Ising model on the square lattice: how to share the energy among clusters

The infinite square lattice consists of the integer points (x, y), with metric R² = x² + y². Each site has a spin σ = ±1, and H = Σ J σᵢσⱼ, counting each pair once, with couplings labelled by symmetry class.

class | R² | example | pairs per site
1 | 1 | (0,0) to (1,0) | 2
2 | 2 | (0,0) to (1,1) | 2
4 | 5 | (0,0) to (2,1) | 4

Bound the ground-state energy per site, E₀, for (J₁, J₂, J₄) = (5, 5, −1), (8, 3, −1) and (−10, 3, 4).

With spatial averages C = ⟨σᵢσⱼ⟩, the energy per site is E = 2J₁C₁ + 2J₂C₂ + 4J₄C₄. If a cluster's energy ε averages to E over its symmetry images, then E₀ ≥ min ε. Equal shares divide each coefficient by the number of such terms in the cluster. Optimized shares, from a linear program, move weight between terms that are congruent under the lattice's symmetries. Consistent marginals also allow differences of congruent products that are not in H, which average to zero too. Every bound is checked exactly on all states. The clusters need not be nested, and a site's letter also stands for its value.

sites | cluster | terms in C₁, C₂, C₄ | states up to symmetry
4 | a (−1,−1), b (0,0), c (1,0), d (0,1) | 2, 2, 2 | 12
6 | a (0,0), b (1,0), c (2,0), d (0,1), e (1,1), f (2,1) | 7, 4, 2 | 24
9 | a (0,0), b (1,0), c (2,0), d (0,1), e (1,1), f (2,1), g (0,2), k (1,2), l (2,2) | 12, 8, 8 | 102
10 | a (0,−1), b (1,−1), c (−2,0), d (−1,0), e (0,0), f (1,0), g (2,0), k (3,0), l (0,1), m (1,1) | 11, 8, 10 | 336
12 | a (0,−1), b (1,−1), c (−1,0), d (0,0), e (1,0), f (2,0), g (−1,1), k (0,1), l (1,1), m (2,1), o (0,2), p (1,2) | 16, 14, 16 | 570

The 4-site cluster can be checked by hand. The table below lists its states up to symmetry and a flip of all spins, with their sums of the terms in C₁, C₂, C₄, and their energies.
For (5, 5, −1), equal shares for (C₁, C₂, C₄) are (5, 5, −2), which gives ε₁ ≥ −14. Adding 2cd − 2ab, which averages to 0, gives ε₁′ ≥ −10.
For (8, 3, −1), equal shares are (8, 3, −2), which gives ε₂ ≥ −20. Adding 5cd − 5ab, which averages to 0, gives ε₂′ ≥ −10.
For (−10, 3, 4), equal shares are (−10, 3, 8), which gives ε₃ ≥ −36. Adding 9cd − 9ab, which averages to 0, gives ε₃′ ≥ −18.

abcd | sums of its terms | ε₁ | ε₁′ | ε₂ | ε₂′ | ε₃ | ε₃′
++++ | 2, 2, 2 | 16 | 16 | 18 | 18 | 2 | 2
+++− | 0, 0, 0 | 0 | −4 | 0 | −10 | 0 | −18
++−− | −2, 2, −2 | 4 | 4 | −6 | −6 | 10 | 10
+−++ | −2, 0, 2 | −14 | −10 | −20 | −10 | 36 | 54
+−+− | 0, −2, 0 | −10 | −10 | −6 | −6 | −6 | −6
+−−− | 2, 0, −2 | 14 | 18 | 20 | 30 | −36 | −18

For (5, 5, −1), take σ = −1 only where y ≡ 0 mod 2 (2-site cell). Its moments (C₁, C₂, C₄) are (0, −1, 0), so E₀ ≤ −10. The table gives a lowest state of each cluster under equal shares, and its lower bounds. Gaps, in brackets, are relative to the ordering energy (a uniformly random configuration’s energy minus this one’s), 10. Consistent marginals gain nothing over optimized shares on these clusters. An entry “same” repeats the bound to its left.

sites | lowest state | equal | optimized
4 | +−++ | −14 (40%) | −10
6 | +−++−+ | −108/7 (54%) | −32/3 (6.7%)
9 | +++−−−+++ | −10 | same
10 | +−+−+−+−+− | −832/55 (51%) | −10
12 | ++−−−−++++−− | −10 | same

So E₀ = −10. On 4 sites equal shares pick +−++, which, averaged over the cluster's symmetries, gives ⟨ab⟩ = −1 but ⟨cd⟩ = 1, although these are congruent.

For (8, 3, −1), take σ = −1 only where 2x + y ≡ 0, 1 mod 4 (4-site cell). Its moments are (−1/2, 0, 1/2), so E₀ ≤ −10. Gaps, in brackets, are relative to the ordering energy, 10. Consistent marginals gain nothing over optimized shares on these clusters.

sites | lowest state | equal | optimized
4 | +−++ | −20 (100%) | −10
6 | +−++−+ | −86/7 (23%) | −34/3 (13%)
9 | ++−−−+++− | −10 | same
10 | +−+−+−+−+− | −702/55 (28%) | −10
12 | +−−+−++−+−−+ | −76/7 (8.6%) | −10

So E₀ = −10.

For (−10, 3, 4), take σ = −1 only where y ≡ 0, 1 mod 4 (4-site cell). Its moments are (1/2, 0, −1/2), so E₀ ≤ −18. Gaps, in brackets, are relative to the ordering energy, 18. Consistent marginals gain nothing over optimized shares on these clusters.

sites | lowest state | equal | optimized
4 | +−−− | −36 (100%) | −18
6 | +++−−− | −174/7 (38%) | −74/3 (37%)
9 | ++++++−−− | −18 | same
10 | ++−−++−−++ | −1228/55 (24%) | −18
12 | ++−++−−++−++ | −132/7 (4.8%) | −18

So E₀ = −18.

The linear programs for the two largest clusters took 0.1 s on 10 sites and 0.2 s on 12 sites.